Temple and Schur bounds for Cr₄ as a cubane

All 4 sites are Cr³⁺ (s = 3/2). H = Σ J Sᵢ·Sⱼ over 6 bonds (model values, cm⁻¹):
J = 16 on 1–4, 2–3
J = 14 on 2–4
J = 12 on 1–2, 1–3, 3–4
Bound E(S), the lowest energy of total spin S, and find the ground state's spin.

Bounds are rounded outwards (lower ones down, upper ones up), and the terms of Schur's sum are rounded up. Errors and differences come from the printed numbers.

With S(…) summing spins, H is H₀ = 16 S₁·S₄ + 16 S₂·S₃ + 12 S(1,4)·S(2,3) plus V = 2 S₂·S₄. If S(1,4) and S(2,3) have spins a and b, H₀ has Kambe's levels ε = 2 a(a+1) + 2 b(b+1) + 6 S(S+1) − 120. Also 2 S₂·S₄ ≥ −2×(3/2)×(3/2 + 1) = −7.5.

By Weyl, a sector's nth level is at least its nth ε − 7.5; ρ is this bound for n = 2. Its first Kambe state has ⟨H⟩ = η ≥ E, where each bond of V adds J × projection factors × the dot product of the groups it joins. V's squared elements w to other states follow from 6j symbols, and only nonzero ones are listed. Temple gives E ≥ η − Σw/(ρ − η) if η < ρ. The Schur complement gives E ≥ L if L < ρ and Σ w/(ε − 7.5 − L) ≤ η − L.

S = 0, 4 multiplets: (a, b) = (0, 0) at ε = −120, (1, 1) at −112, (2, 2) at −96, (3, 3) at −72.
  η = −120 + 0 = −120, and ρ = −119.5.
  To (1, 1) at −112: w = 2²×75/16 = 18.75
  Temple: E ≥ −120 − 18.75/0.5 ≥ −157.50, worse than Weyl's −127.5.
  Schur: L = −124.09 works, as 18.75/4.59 ≤ 4.085 ≤ 4.09.

S = 1, 9 multiplets: (a, b) = (0, 1) at ε = −104, (1, 0) at −104, (1, 1) at −100, (1, 2) at −92, …
  η = −104 + 0 = −104. The lowest ε is degenerate, so Weyl's E ≥ −111.5 stands.

Diagonalization certifies −122.14743 ≤ E(0) ≤ −122.14742. Errors from that upper end, relative to η − E ≈ −120 + 122.14742 = 2.14742, with Schur and Ritz keeping the lowest Kambe states exactly:
  Weyl: ≥ −127.5 (249%)
  Temple: ≥ −157.50 (1646%)
  1 state: ≥ −124.09 (90%), ≤ −120 (100%)
  2 states: ≥ −122.167 (0.91%), ≤ −122.067 (3.7%)
  3 states: ≥ −122.14743 (<0.01%), ≤ −122.14716 (0.012%)
Second-order perturbation theory, −120 − 18.75/8 ≈ −122.34, is too low by 9.0% of η − E.

For other spins Weyl gives E(2) ≥ −83.5 from (1, 1), E(3) ≥ −39.5 from (1, 2), E(4) ≥ 16.5 from (2, 2), and no less for the rest. So S = 0 is lowest, by between −111.5 + 122.14742 = 10.64742 and −104 + 122.14743 = 18.14743 cm⁻¹.